A ±J spin glass on the square bilayer, repeating every 24 sites

The infinite square bilayer consists of the integer points (x, y, z) with z = 0 or 1, with metric R² = x² + y² + z². Spins σ = ±1 have H = −Σ J σσ′, with bonds on the pairs at R² = 1. The couplings have periods (4,0,0) and (0,3,0). A cell's sites are a (0,0,0), b (1,0,0), c (2,0,0), d (3,0,0), e (0,1,0), f (1,1,0), g (2,1,0), h (3,1,0), i (0,2,0), j (1,2,0), k (2,2,0), l (3,2,0), m (0,0,1), n (1,0,1), o (2,0,1), p (3,0,1), q (0,1,1), r (1,1,1), s (2,1,1), t (3,1,1), u (0,2,1), v (1,2,1), w (2,2,1), x (3,2,1). Two letters name a bond, which may cross into the next cell. Unless listed, J = 1.

Sample 1: J = −1 on ab, cg, ck, co, dl, eh, iu, op, ow, pt, qt, rs, st, uv, ux, wx.
Sample 2: J = −1 on bf, co, eh, eq, ht, iu, mu, ow, pt, qu, rs, st, sw, tx.
Sample 3: J = −1 on ae, am, bj, dh, dp, ef, ei, ij, mn, mp, mq, nv, ow, pt, qr, qt, rs, st, vw.
Sample 4: J = −1 on ai, cg, dp, fr, ht, op, ow, sw, vw.

Bound each sample's ground-state energy per cell, E₀, over all configurations of the infinite lattice.

Per cell, E = −S + 2W, where S is the sum of the strengths |J|, and W is that sum over the broken (positive) terms. A loop with a negative product of J is frustrated: it must break a bond. If such loops are weighted so that those through each term add to at most its strength, their total weight is at most W. Those tried here repeat no letter, and loops must close in the infinite lattice.

Sample 1 has S = 60. Its shortest candidates have 4 terms (abfe, abji, abnm, adhe, adli, aium, bcgf, bckj, bcon, cdhg, ckwo, dhtp, dlxp, ehli, eiuq, fgsr, ghts, klxw, mnvu, mpxu, nosr, nowv, opts, opxw, qrvu, rswv), and the best weights give W ≥ 10. Breaking ab, bc, dh, il, lx, mu, ow, qu, rs, st in every cell would pay for these, but gives dlhtxp no break. Allowing up to 6 terms (158 candidates) gives 11.
The certificate puts weight 1 on bckj, fgsr, nowv, opts; 1/2 on aium, abfe, abnm, adhe, adli, cdhg, dlxp, eiuq, ehli, klxw, mpxu, qrvu, ghtxwk, qrvuxt. So E₀ ≥ −60 + 2·11 = −38.
Setting σ = +1 only on c, d, p, s, w, and reversing all spins with each step of (4,0,0), breaks ab, bc, dh, gs, il, iu, kw, os, px, uv, vw, so W = 11 and E₀ = −38. The shortest loops proved 91% of W. A ground state can break terms with spare strength only at zero density, and here these are bf, bn, cd, cg, co, dp, ef, eq, fj, gk, hl, ht, ij, jv, kl, mn, mp, mq, nr, qt, sw.

Sample 2 has S = 60. Its shortest candidates have 4 terms (abfe, adhe, aeqm, bcgf, bcon, bfrn, cdpo, cgso, efrq, ehli, ehtq, eiuq, fgsr, gkws, ijvu, ilxu, mnvu, mptq, mpxu, nosr, nowv, opxw, qrvu, stxw), and the best weights give W ≥ 28/3. Allowing up to 6 terms (154 candidates) gives 10.
The certificate puts weight 1 on cdpo, ehli, fgsr, ijvu, mpxu, nowv, stxw, abnrqe, adhtqm, bcgkjf. So E₀ ≥ −60 + 2·10 = −40.
Setting σ = +1 only on q, t breaks bf, co, eh, iu, mq, mu, ow, qr, rs, sw, so W = 10 and E₀ = −40. The shortest loops proved 93% of W. Strength is spare on ai, bj, ck, dl, ef, gh, kl, kw, lx, mn, os, pt, qu, rv.

Sample 3 has S = 60. Its shortest candidates have 4 terms (adpm, aeqm, aium, bckj, cdhg, cdpo, ckwo, dhtp, dlxp, efji, ehli, ehtq, eiuq, fgsr, ghts, ijvu, jkwv, mnrq, mpxu, nosr, nowv, opxw, qrvu, qtxu, stxw), and the best weights give W ≥ 21/2. Breaking dp, gh, jk, mu, ow, rs, tx in every cell and eh, ei, eq, ij, mq, qr, uv in 1/2 of the cells would pay for these, but gives aeqtpm only 1/2 of a break. Allowing up to 6 terms (163 candidates) gives 11.
The certificate puts weight 1 on cdhg; 1/2 on aeqm, aium, bckj, ckwo, dlxp, efji, ehli, ehtq, fgsr, ijvu, jkwv, mnrq, mpxu, nosr, nowv, qrvu, qtxu, stxw, abnmpd, gklhts. So E₀ ≥ −60 + 2·11 = −38.
Setting σ = +1 only on d, e, i, q, t, u, and reversing all spins with each step of (4,0,0) or (0,3,0), breaks am, cd, ck, ei, ht, mn, px, rs, tx, uv, vw, so W = 11 and E₀ = −38. The shortest loops proved 95% of W.

Sample 4 has S = 60. Its shortest candidates have 4 terms (abji, adli, adpm, aium, bcgf, bfrn, cdhg, cgso, ckwo, dlxp, efrq, ehtq, fgsr, fjvr, ghts, gkws, hlxt, jkwv, opts, stxw), and the best weights give W ≥ 7. Breaking ai, cg, dp, fr, ht, kw, st in every cell would pay for these, but gives adcopm no break. Allowing up to 6 terms (152 candidates) gives 8.
The certificate puts weight 1 on abji, adpm, cdhg, ehtq, fgsr, jkwv, opts, cklxwo. So E₀ ≥ −60 + 2·8 = −44.
Setting σ = +1 only on w breaks ai, cg, dp, fr, ht, kw, op, wx, so W = 8 and E₀ = −44. The shortest loops proved 88% of W.

All this took 2 s.